Testing ten moments of five fermion modes

The c are fermion operators, and n = c†c. Does any state have these means?
  (a) ⟨n₂⟩ = 0.5, ⟨n₃⟩ = 0.45, ⟨n₅⟩ = 0.85, ⟨n₁n₃⟩ = 0.05, ⟨n₄n₅⟩ = 0.15, ⟨c†₁c₃⟩ = 0.4, ⟨c†₄c₅⟩ = −0.1, ⟨n₂c†₁c₃⟩ = −0.1, ⟨n₂c†₄c₅⟩ = −0.1, ⟨c†₁c†₅c₄c₃⟩ = −0.1
  (b) ⟨n₂⟩ = 0.36, ⟨n₃⟩ = 0.38, ⟨n₅⟩ = 0.76, ⟨n₁n₃⟩ = 0.08, ⟨n₄n₅⟩ = 0.72, ⟨c†₁c₃⟩ = 0.3, ⟨c†₄c₅⟩ = −0.06, ⟨n₂c†₁c₃⟩ = 0.1, ⟨n₂c†₄c₅⟩ = 0.1, ⟨c†₁c†₅c₄c₃⟩ = 0.04
  (c) ⟨n₂⟩ = 0.22, ⟨n₃⟩ = 0.9, ⟨n₅⟩ = 0.36, ⟨n₁n₃⟩ = 0.32, ⟨n₄n₅⟩ = 0.02, ⟨c†₁c₃⟩ = 0.1, ⟨c†₄c₅⟩ = −0.14, ⟨n₂c†₁c₃⟩ = 0.06, ⟨n₂c†₄c₅⟩ = 0, ⟨c†₁c†₅c₄c₃⟩ = −0.04
  (d) ⟨n₂⟩ = 0.68, ⟨n₃⟩ = 0.48, ⟨n₅⟩ = 0.48, ⟨n₁n₃⟩ = 0.16, ⟨n₄n₅⟩ = 0.16, ⟨c†₁c₃⟩ = 0.44, ⟨c†₄c₅⟩ = 0.14, ⟨n₂c†₁c₃⟩ = 0.24, ⟨n₂c†₄c₅⟩ = −0.16, ⟨c†₁c†₅c₄c₃⟩ = 0

(a) For A = x₁ + x₂·c†₁c₃ + x₃·n₂ + x₄·c†₄c₅ with real x, every state has ⟨A†A⟩ = xᵀMx ≥ 0 (the G condition). Here Mᵢⱼ is the real part of ⟨Oᵢ†Oⱼ⟩, for the operators O in A. The given means are real, so the adjoint of each operator has the same mean:
  M₁₁ = 1; M₁₂ = ⟨c†₁c₃⟩; M₁₃ = ⟨n₂⟩; M₁₄ = ⟨c†₄c₅⟩
  M₂₂ = ⟨n₃⟩ − ⟨n₁n₃⟩; M₂₃ = ⟨n₂c†₁c₃⟩; M₂₄ = ⟨c†₁c†₅c₄c₃⟩
  M₃₃ = ⟨n₂⟩; M₃₄ = ⟨n₂c†₄c₅⟩
  M₄₄ = ⟨n₅⟩ − ⟨n₄n₅⟩
With the given numbers, M = [[1, 0.4, 0.5, −0.1], [0.4, 0.4, −0.1, −0.1], [0.5, −0.1, 0.5, −0.1], [−0.1, −0.1, −0.1, 0.7]]. No principal 2 × 2 minor is negative. Completing squares,
  10xᵀMx = (1/4)(4x₁ + 4x₂ − x₃ − x₄)² + 6(x₁ + x₃)² + (1/108)(−5x₃ + 27x₄)² − (40/27)x₃².

The squared forms are independent, so a negative coefficient makes xᵀMx negative for some x, and no state has these means. For example, A = 1 − n₂ − c†₁c₃ demands 1 − ⟨n₂⟩ + ⟨n₃⟩ − 2⟨c†₁c₃⟩ − ⟨n₁n₃⟩ + 2⟨n₂c†₁c₃⟩ ≥ 0, but 1 − 0.5 + 0.45 − 2·0.4 − 0.05 + 2·(−0.1) = −0.1.

(b) With the given numbers, M = [[1, 0.3, 0.36, −0.06], [0.3, 0.3, 0.1, 0.04], [0.36, 0.1, 0.36, 0.1], [−0.06, 0.04, 0.1, 0.04]]. Completing squares,
  50xᵀMx = (1/2)(−3x₁ + 2x₂ + 5x₃ + 2x₄)² + (1/22)(51x₁ + 11x₃)² + (1/13)(18x₁ + 13x₂)² − (13964/143)x₁².

No state has these means: A = 1 − n₂ − c†₁c₃ + 2c†₄c₅ demands 1 − ⟨n₂⟩ + ⟨n₃⟩ + 4⟨n₅⟩ − 2⟨c†₁c₃⟩ + 4⟨c†₄c₅⟩ − ⟨n₁n₃⟩ − 4⟨n₄n₅⟩ + 2⟨n₂c†₁c₃⟩ − 4⟨n₂c†₄c₅⟩ − 4⟨c†₁c†₅c₄c₃⟩ ≥ 0, but 1 − 0.36 + 0.38 + 4·0.76 − 2·0.3 + 4·(−0.06) − 0.08 − 4·0.72 + 2·0.1 − 4·0.1 − 4·0.04 = −0.1.

(c) With the given numbers, M = [[1, 0.1, 0.22, −0.14], [0.1, 0.58, 0.06, −0.04], [0.22, 0.06, 0.22, 0], [−0.14, −0.04, 0, 0.34]]. Completing squares,
  50xᵀMx = (1/11)(11x₁ + 3x₂ + 11x₃)² + (1/17)(−7x₁ − 2x₂ + 17x₄)² + (2/5219)(307x₁ + 10x₂)² + (94246/3377)x₂².

No square has a negative coefficient, which proves nothing by itself. But the means are those of −|11000⟩ + 4|10100⟩ + |10010⟩ + |10001⟩ + 3|01100⟩ − |01010⟩ − 2|00110⟩ + 4|00101⟩ − |00011⟩ (created in the order of the modes), of squared norm 50.

(d) With the given numbers, M = [[1, 0.44, 0.68, 0.14], [0.44, 0.32, 0.24, 0], [0.68, 0.24, 0.68, −0.16], [0.14, 0, −0.16, 0.32]]. Completing squares,
  50xᵀMx = (1/4)(11x₁ + 8x₂ + 6x₃)² + (1/16)(7x₁ − 8x₃ + 16x₄)² + 21(x₁ + x₃)² − (69/16)x₁².

No state has these means: A = 1 − n₂ − c†₁c₃ − c†₄c₅ demands 1 − ⟨n₂⟩ + ⟨n₃⟩ + ⟨n₅⟩ − 2⟨c†₁c₃⟩ − 2⟨c†₄c₅⟩ − ⟨n₁n₃⟩ − ⟨n₄n₅⟩ + 2⟨n₂c†₁c₃⟩ + 2⟨n₂c†₄c₅⟩ + 2⟨c†₁c†₅c₄c₃⟩ ≥ 0, but 1 − 0.68 + 0.48 + 0.48 − 2·0.44 − 2·0.14 − 0.16 − 0.16 + 2·0.24 + 2·(−0.16) = −0.04.